Exact dimer ground states of a spin-½ chain with two dimers per cell

Each cell n ∈ ℤ has spins aₙ, bₙ, cₙ and dₙ of length ½ (ħ = 1), in that order. With Tₙ = aₙ + bₙ and Uₙ = cₙ + dₙ,

H = D + λV, D = Σₙ [0.5 Tₙ² + Uₙ²], V = Σₙ [dₙ·Tₙ₊₁ − bₙ·Uₙ + aₙ₊₁·Uₙ].

Singlets on these dimers have energy 0. Bracket the range −λ₋ ≤ λ ≤ λ₊ in which no state is lower.

Bounds are rounded outwards (lower ones down, upper ones up), but values after ≈ are rounded to the nearest. Percentages come from the printed bounds.

If C is a spin, or a sum of spins, outside a dimer of total spin T, and has length at most ℓ, then −r T²/2 ≤ C·T ≤ ℓ T²/2, with r = 1 for ℓ = ½ and ℓ + 1 otherwise, the triplet being the worst case. H ≥ 0 as long as each dimer's term in D pays for its terms in λV.

For λ > 0, the terms of V, grouped by dimer, obey dₙ₋₁·Tₙ ≥ −Tₙ²/2 and aₙ₊₁·Uₙ − bₙ·Uₙ ≥ −(1 + 1/2) Uₙ²/2, so λ₊ ≥ 1. H is also the sum of the translates of

0.5 T₂² + U₁² + λ[d₁·T₂ − b₁·U₁ + a₂·U₁],

which on b₁…b₂ first turns negative at |λ| = 1.2293 for total spin ½ and 1.2484 for 3/2 (and no sooner for any other), so λ₊ ≥ 1.229.

Any state with ⟨λV⟩ < 0 wins once |λ| > ⟨D⟩/|⟨V⟩|. Trial states that gained little or nothing are left out. As a product state that repeats every cell, couple d₁ with a₂ to a singlet, so that ⟨d₁·a₂⟩ = −3/4; point b₁, c₁ up. Per cell this has ⟨D⟩ = 9/4 and ⟨V⟩ = −7/4, so λ₊ ≤ 9/7 ≈ 1.2857. The best state of a finite run, with singlets elsewhere, gives λ₊ ≤ 1.2659 on a₁…b₃ (total spin 0) and 1.2571 on c₁…b₄ (0). Matrix-product states of bond dimension χ give λ₊ ≤ 2.6372/2.1030 ≤ 1.2541 (χ = 4), 2.2144/1.7910 ≤ 1.2365 (χ = 8) and 2.0890/1.6915 ≤ 1.235 (χ = 16). Sharing each term among its copies in a cluster, equally or optimally, gives these lower bounds on λ₊:

best cluster tried of each length | equal shares | optimized | short of 1.235 by | time
b₁…b₂ | 1.2293 | 1.2293 | 0.46% | 0.03 s
b₁…c₂ | 1.2293 | 1.2293 | 0.46% | 0.04 s
b₁…d₂ | 0.911 | 1.2297 | 0.43% | 0.04 s
b₁…a₃ | 1.159 | 1.2297 | 0.43% | 0.06 s
b₁…b₃ | 1.2293 | 1.2321 | 0.23% | 0.1 s
b₁…c₃ | 1.2293 | 1.2321 | 0.23% | 0.2 s
b₁…d₃ | 1.029 | 1.2324 | 0.21% | 0.7 s
b₁…a₄ | 1.187 | 1.2327 | 0.19% | 4 s

So 1.2327 ≤ λ₊ ≤ 1.235. The lower bound comes from the row b₁…a₄, and the upper from the state with χ = 16, by separate certificates that are not printed.

For λ < 0, the terms of −V, grouped by dimer, obey −dₙ₋₁·Tₙ ≥ −(1/2) Tₙ²/2 and bₙ·Uₙ − aₙ₊₁·Uₙ ≥ −(1 + 1/2) Uₙ²/2, so λ₋ ≥ 4/3. H is also the sum of the translates of

0.5 T₂² + U₂² + λ[d₁·T₂ − b₂·U₂ + a₃·U₂],

which on d₁…a₃ first turns negative at |λ| = 1.5689 for total spin 0, 1.5473 for 1, 1.5989 for 2 and 6.0000 for 3, so λ₋ ≥ 1.547.

As a product state that repeats every two cells, couple b₁ with c₁ to a singlet, so that ⟨b₁·c₁⟩ = −3/4; couple c₂ + d₂ (spin 1) with b₂ to total spin ½, pointing up, so that, for example, ⟨b₂·c₂⟩ = −1/2, ⟨cᶻ₂⟩ = 1/3 and ⟨bᶻ₂⟩ = −1/6; point a₁ up and d₁, a₂ down. Per cell this has ⟨D⟩ = 61/24 and ⟨V⟩ = 17/12, so λ₋ ≤ 61/34 ≈ 1.7941. Finite runs give λ₋ ≤ 1.7844 on c₁…b₃ (total spin 1), 1.7091 on a₁…b₃ (1) and 1.6767 on c₁…b₄ (1). Matrix-product states give λ₋ ≤ 2.8118/1.7677 ≤ 1.5907 (χ = 4) and 2.6546/1.6805 ≤ 1.5797 (χ = 8). Clusters give these lower bounds on λ₋:

best cluster tried of each length | equal shares | optimized | short of 1.5797 by | time
b₁…b₂ | 1.520 | 1.520 | 3.8% | 0.02 s
d₁…a₃ | 1.547 | 1.547 | 2.1% | 0.03 s
d₁…b₃ | 1.552 | 1.558 | 1.4% | 0.04 s
b₁…a₃ | 1.561 | 1.564 | 0.99% | 0.06 s
b₁…b₃ | 1.520 | 1.567 | 0.80% | 0.1 s
d₁…a₄ | 1.563 | 1.5700 | 0.61% | 0.3 s
d₁…b₄ | 1.5609 | 1.5728 | 0.44% | 0.7 s
b₁…a₄ | 1.552 | 1.5735 | 0.39% | 4 s

So 1.5735 ≤ λ₋ ≤ 1.5797. The lower bound comes from the row b₁…a₄, and the upper from the state with χ = 8, by separate certificates that are not printed.